Free energy of the Ising antiferromagnet in a field on the prismatic pentagonal lattice

The infinite prismatic pentagonal lattice has sites A, B and C in each cell (x,y). The bonds are A–B, A–B(−1,0), A–C(0,−1), B–C, C–C(1,0) and their translates, where a bare letter means cell 0. Each site has a spin + or −, and δᵢⱼ is 1 for equal spins and 0 otherwise, while uᵢ is 1 for + and 0 for −. The Boltzmann weight has a factor (1/3)^δᵢⱼ for each bond and (5/2)^uᵢ for each site. Up to a shift of the energy's zero, that is H = −ΣJσᵢσⱼ − hΣσᵢ with βJ = −0.549 and βh = 0.458. Z sums these weights on a box of N sites with free boundaries. Bound p = lim (ln Z)/N, which is −βf per site.

Bounds are rounded outwards (lower ones down, upper ones up). Gaps and percentages come from the printed numbers.

Label sublattices by x mod 2, and give the states +, − independent probabilities (3/8, 5/8) on A₀ and B₀; (4/5, 1/5) on A₁ and B₁; (24/25, 1/25) on C₀; (1/12, 11/12) on C₁. By Gibbs–Bogoliubov, p is at least any state's entropy plus its mean log weight, here 0.4631 + 0.5941 ln(1/3) + 0.5656 ln(5/2), so p ≥ 0.3286.

Order the sites by y, then x, then letter, and write the weight as a product of one factor W per site, which depends on that site and on a few earlier ones, its shield. Summing over the last site turns its W into a number R(shield), and so on backwards, so each site multiplies Z by between min R and max R. Moving a positive factor from some sites in one W to their translates in another leaves p unchanged, and can make R more even. Each site is numbered 0, and its shield 1, 2, … is the first k of its list, but always includes those before the semicolon, with which it interacts.
A: B(−1,0), C(0,−1); C(−1,0), C(1,−1), C(2,−1), C(3,−1), C(4,−1), C(−2,0), C(5,−1), C(−3,0)
B: A; C(−1,0), C(1,−1), C(2,−1), C(3,−1), C(4,−1), C(−2,0), C(5,−1), C(−3,0), C(6,−1)
C: B, C(−1,0); C(2,−1), C(1,−1), C(3,−1), C(4,−1), C(−2,0), C(5,−1), C(−3,0), C(6,−1)

With nothing moved, only the sites that interact with site 0 matter.
A: W = (1/3)^(δ₀₁ + δ₀₂) · (5/2)^u₀, so R(++) = 5/18 + 1 = 23/18, R(+−) = R(−+) = 5/6 + 1/3 = 7/6, R(−−) = 5/2 + 1/9 = 47/18.
B: W = (1/3)^δ₀₁ · (5/2)^u₀, so R(+) = 5/6 + 1 = 11/6, R(−) = 5/2 + 1/3 = 17/6.
C: W = (1/3)^(δ₀₁ + δ₀₂) · (5/2)^u₀, so R(++) = 5/18 + 1 = 23/18, R(+−) = R(−+) = 5/6 + 1/3 = 7/6, R(−−) = 5/2 + 1/9 = 47/18.
Hence 7/6 × 11/6 × 7/6 ≤ e^(3p) ≤ 47/18 × 17/6 × 47/18, and 0.304 ≤ p ≤ 0.988.

At k = 1, move factors from 1 of A to 0 of B; 2 of A to 0 of C; 1 of B to 0 of A; 1 of C to 0 of B and 2 of C to 0 of C.
A: W = (1/3)^(δ₀₁ + δ₀₂) · (5/2)^u₀ · (4/3)^(u₁ + u₂) · (4/5)^u₀, so R(++) = 32/81 + 16/9 = 176/81, R(+−) = R(−+) = 8/9 + 4/9 = 4/3, R(−−) = 2 + 1/9 = 19/9.
B: W = (1/3)^δ₀₁ · (5/2)^u₀ · (3/4)^u₀ · (5/4)^u₁ · (5/6)^u₀, so R(+) = 125/192 + 5/4 = 365/192, R(−) = 25/16 + 1/3 = 91/48.
C: W = (1/3)^(δ₀₁ + δ₀₂) · (5/2)^u₀ · (3/4)^u₀ · (6/5)^(−u₀ + u₁ + u₂), so R(++) = 1/4 + 36/25 = 169/100, R(+−) = R(−+) = 5/8 + 2/5 = 41/40, R(−−) = 25/16 + 1/9 = 241/144.
Hence 4/3 × 91/48 × 41/40 ≤ e^(3p) ≤ 176/81 × 365/192 × 169/100, and 0.317 ≤ p ≤ 0.648.

At k = 2, move factors from 1,2 of C to 0,2 of B; 1 of A to 0 of B; 2 of A to 0 of C; 1 of B to 0 of A; 2 of B to 0 of C; 1 of C to 0 of B and 2 of C to 0 of C.
A: W = (1/3)^(δ₀₁ + δ₀₂) · (5/2)^u₀ · (4/3)^(u₁ + u₂) · (9/11)^u₀, so R(++) = 40/99 + 16/9 = 24/11, R(+−) = R(−+) = 10/11 + 4/9 = 134/99, R(−−) = 45/22 + 1/9 = 427/198.
B: W = (1/3)^δ₀₁ · (5/2)^u₀ · (13/8)^δ₀₂ · (3/4)^u₀ · (11/9)^(−u₀ + u₁) · (11/12)^u₂, so R(++) = 0.931 + 1.120 = 2.051, R(+−) = 0.625 + 1.986 = 2.611, R(−+) = 2.285 + 0.306 = 2.591, R(−−) = 1.534 + 0.542 = 2.076.
C: W = (1/3)^(δ₀₁ + δ₀₂) · (5/2)^u₀ · (8/13)^δ₁₂ · (3/4)^u₀ · (12/11)^u₀ · (11/9)^(−u₀ + u₁ + u₂), so R(++) = 0.171 + 0.919 = 1.090, R(+−) = R(−+) = 0.682 + 0.407 = 1.089, R(−−) = 1.030 + 0.068 = 1.098.
Hence, rounding outwards, 134/99 × 2.051 × 1.089 ≤ e^(3p) ≤ 24/11 × 2.612 × 1.099, and 0.368 ≤ p ≤ 0.612.

Next, arbitrary moved factors are optimized for each side separately, the lower one by a local search. The upper bound is then the Markov entropy decomposition, which replaces the entropy per site by that of a site given its shield. Gaps are relative to Δ = p − 0.2358, the gain over uniformly random states, which is 0.249 at the midpoint of the best bounds.
k | shield states | p ≥ | p ≤ | gap/Δ | time
1 | 10 | 0.392 | 0.641 | 100% | 0.1 s
2 | 12 | 0.406 | 0.601 | 78% | 0.1 s
3 | 24 | 0.455 | 0.525 | 28% | 0.1 s
4 | 48 | 0.4821 | 0.4888 | 2.7% | 0.1 s
6 | 192 | 0.4842 | 0.4870 | 1.1% | 0.2 s
8 | 768 | 0.48497 | 0.48557 | 0.24% | 1 s
10 | 3,072 | 0.48520 | 0.48536 | 0.064% | 30 s

Adding C(1,−1) for A, C(2,−1) for B and C(1,−1) for C at k = 4 divides the gap by 10, while adding C(−1,0) for B at k = 2 removes 22% of it. The Bethe approximation, 0.5004, lies 6.0% of Δ above the best upper bound. At k = 6, the upper bound is 0.988 with nothing moved, 0.6402 with one-site factors, 0.4918 with pairs, 0.4872 with triples and 0.4870 with four-site factors, as with all factors.

The local distribution that attains the k = 10 upper bound has, uncertified, ⟨δᵢⱼ⟩ = 0.301 and ⟨uᵢ⟩ = 0.560, against 0.356 and 0.566 in the product state. With the weight (5/2)^(uᵢ) changed to w^(uᵢ), the bounds on p are these.
w | product state ≥ | k = 6 ≥ | k = 6 ≤
4/3 | −0.014 | 0.1451 | 0.1483
5/3 | 0.104 | 0.2625 | 0.2656
2 | 0.203 | 0.3608 | 0.3638
5/2 | 0.328 | 0.4842 | 0.4870
3 | 0.433 | 0.5873 | 0.5900
4 | 0.604 | 0.7547 | 0.7571
6 | 0.855 | 0.9998 | 1.0018